Ising chain, with J₁, J₃ and h

An infinite chain has spins σ = ±1. The energy is the sum over i of w = J₁σᵢ₋₁σᵢ + J₃σᵢ₋₃σᵢ − hσᵢ. Bound the least energy per site, E₀, over all sequences, for (J₁, J₃, h) = (4, −1, 2), (3, −4, 6) and (4, 1, 1).

A sequence is a walk v → v′ on 8 states, the last three symbols, and w(x) is the cost of appending x. For any function u, u(v′) − u(v) telescopes, so E₀ ≥ min [w + u(v′) − u(v)] over all steps. Any cycle's mean cost is an upper bound, and the best u reaches the minimum mean cycle.

For (4, −1, 2), no step is cheaper than appending + to ++−, so E₀ ≥ −4 − 1 − 2 = −7. Let fₖ(v) = min [w + fₖ₋₁(v′)], with f₀ = 0, be the least cost of k steps from v.

v | w(+) | w(−) | f₁ | f₂ | f₃ | f₄
+++ | 1 | −1 | −1 | −8 | −9 | −14
++− | −7 | 7 | −7 | −8 | −13 | −16
+−+ | 1 | −1 | −1 | −6 | −9 | −12
+−− | −7 | 7 | −7 | −10 | −15 | −16
−++ | 3 | −3 | −3 | −10 | −11 | −16
−+− | −5 | 5 | −5 | −6 | −11 | −14
−−+ | 3 | −3 | −3 | −8 | −9 | −14
−−− | −5 | 5 | −5 | −8 | −13 | −14

Cutting the walk into free pieces of k steps gives E₀ ≥ min fₖ/k = −7, −5, −5, −4. Karp's algorithm finds the cycle (+−), which gives E₀ ≤ −3, leaving gaps of 50%, 25%, 25%, 13%. Gaps are relative to the full range of the energy per site, from the minimum to the maximum mean cycle, 8. Take u = min [fₖ + 3k] over k = 0 to 4. Then no excess Δ = w + u(v′) − u(v) + 3 is negative:

v | u | Δ(+) | Δ(−)
+++ | −2 | 4 | 0
++− | −4 | 0 | 8
+−+ | 0 | 0 | 0
+−− | −6 | 0 | 12
−++ | −4 | 8 | 0
−+− | −2 | 0 | 4
−−+ | −2 | 4 | 0
−−− | −4 | 0 | 8

Δ vanishes along −+− → +−+ → −+−, which repeats (+−), so E₀ = −J₁ − J₃ = −3. Other cycles, such as (++−), have no excess either. In all, 5 steps on 4 states lie on such cycles. The largest eigenvalue of their adjacency matrix is the root 1.3247 of x³ − x − 1, whose logarithm, 0.281, is the residual entropy per site. Now vary h ≥ 0 alone. As E₀ is concave, certificates at the crossings and limits (not shown) prove the whole table.

a ground state | E₀ | range
(+−) | −3 | 0 ≤ h ≤ 2
(++−) | (−7 − h)/3 | 2 ≤ h ≤ 8
(+) | 3 − h | h ≥ 8

For (3, −4, 6), no step is cheaper than appending + to ++−, so E₀ ≥ −3 − 4 − 6 = −13.

v | w(+) | w(−) | f₁ | f₂ | f₃ | f₄
+++ | −7 | 7 | −7 | −14 | −21 | −28
++− | −13 | 13 | −13 | −20 | −21 | −34
+−+ | −7 | 7 | −7 | −8 | −21 | −28
+−− | −13 | 13 | −13 | −14 | −19 | −26
−++ | 1 | −1 | −1 | −14 | −21 | −22
−+− | −5 | 5 | −5 | −12 | −13 | −26
−−+ | 1 | −1 | −1 | −6 | −13 | −20
−−− | −5 | 5 | −5 | −6 | −11 | −18

So E₀ ≥ min fₖ/k = −13, −10, −7, −17/2. Karp's algorithm finds the cycle (+), which gives E₀ ≤ −7, leaving gaps of 50%, 25%, 0, 13%. Gaps are relative to the full range, 12. Take u = min [fₖ + 7k] over k = 0 to 4. Then no excess Δ = w + u(v′) − u(v) + 7 is negative:

v | u | Δ(+) | Δ(−)
+++ | 0 | 0 | 8
++− | −6 | 0 | 20
+−+ | 0 | 0 | 14
+−− | −6 | 0 | 26
−++ | 0 | 8 | 0
−+− | 0 | 2 | 6
−−+ | 0 | 8 | 6
−−− | 0 | 2 | 12

Δ vanishes along +++ → +++, which repeats (+), so E₀ = J₁ + J₃ − h = −7. The only other such cycle, (++−), shares no state with it, so there is no residual entropy. Now vary h ≥ 0 alone.

a ground state | E₀ | range
(++−) | (−15 − h)/3 | 0 ≤ h ≤ 6
(+) | −1 − h | h ≥ 6

For (4, 1, 1), no step is cheaper than appending + to −+−, so E₀ ≥ −4 − 1 − 1 = −6.

v | w(+) | w(−) | f₁ | f₂ | f₃ | f₄
+++ | 4 | −4 | −4 | −8 | −12 | −18
++− | −4 | 4 | −4 | −8 | −14 | −18
+−+ | 4 | −4 | −4 | −10 | −14 | −20
+−− | −4 | 4 | −4 | −6 | −12 | −16
−++ | 2 | −2 | −2 | −6 | −10 | −16
−+− | −6 | 6 | −6 | −10 | −16 | −20
−−+ | 2 | −2 | −2 | −8 | −12 | −18
−−− | −6 | 6 | −6 | −8 | −14 | −18

So E₀ ≥ min fₖ/k = −6, −5, −16/3, −5. Karp's algorithm finds the cycle (+−), which gives E₀ ≤ −5, leaving gaps of 9.1%, 0, 3.0%, 0. Gaps are relative to the full range, 11. Take u = min [fₖ + 5k] over k = 0 to 4. Then no excess Δ = w + u(v′) − u(v) + 5 is negative:

v | u | Δ(+) | Δ(−)
+++ | 0 | 9 | 1
++− | 0 | 1 | 9
+−+ | 0 | 9 | 0
+−− | 0 | 1 | 8
−++ | 0 | 7 | 3
−+− | −1 | 0 | 12
−−+ | 0 | 7 | 2
−−− | −1 | 0 | 11

Δ vanishes along −+− → +−+ → −+−, which repeats (+−), so E₀ = −J₁ − J₃ = −5. No other cycle ties. A cheapest fault, …(+−) ++−+− (+−)…, pays 9 on +−+ → −++, 3 on −++ → ++− and 1 on ++− → +−+, or 13 in all. Now vary h ≥ 0 alone.

a ground state | E₀ | range
(+−) | −5 | 0 ≤ h ≤ 10
(+) | 5 − h | h ≥ 10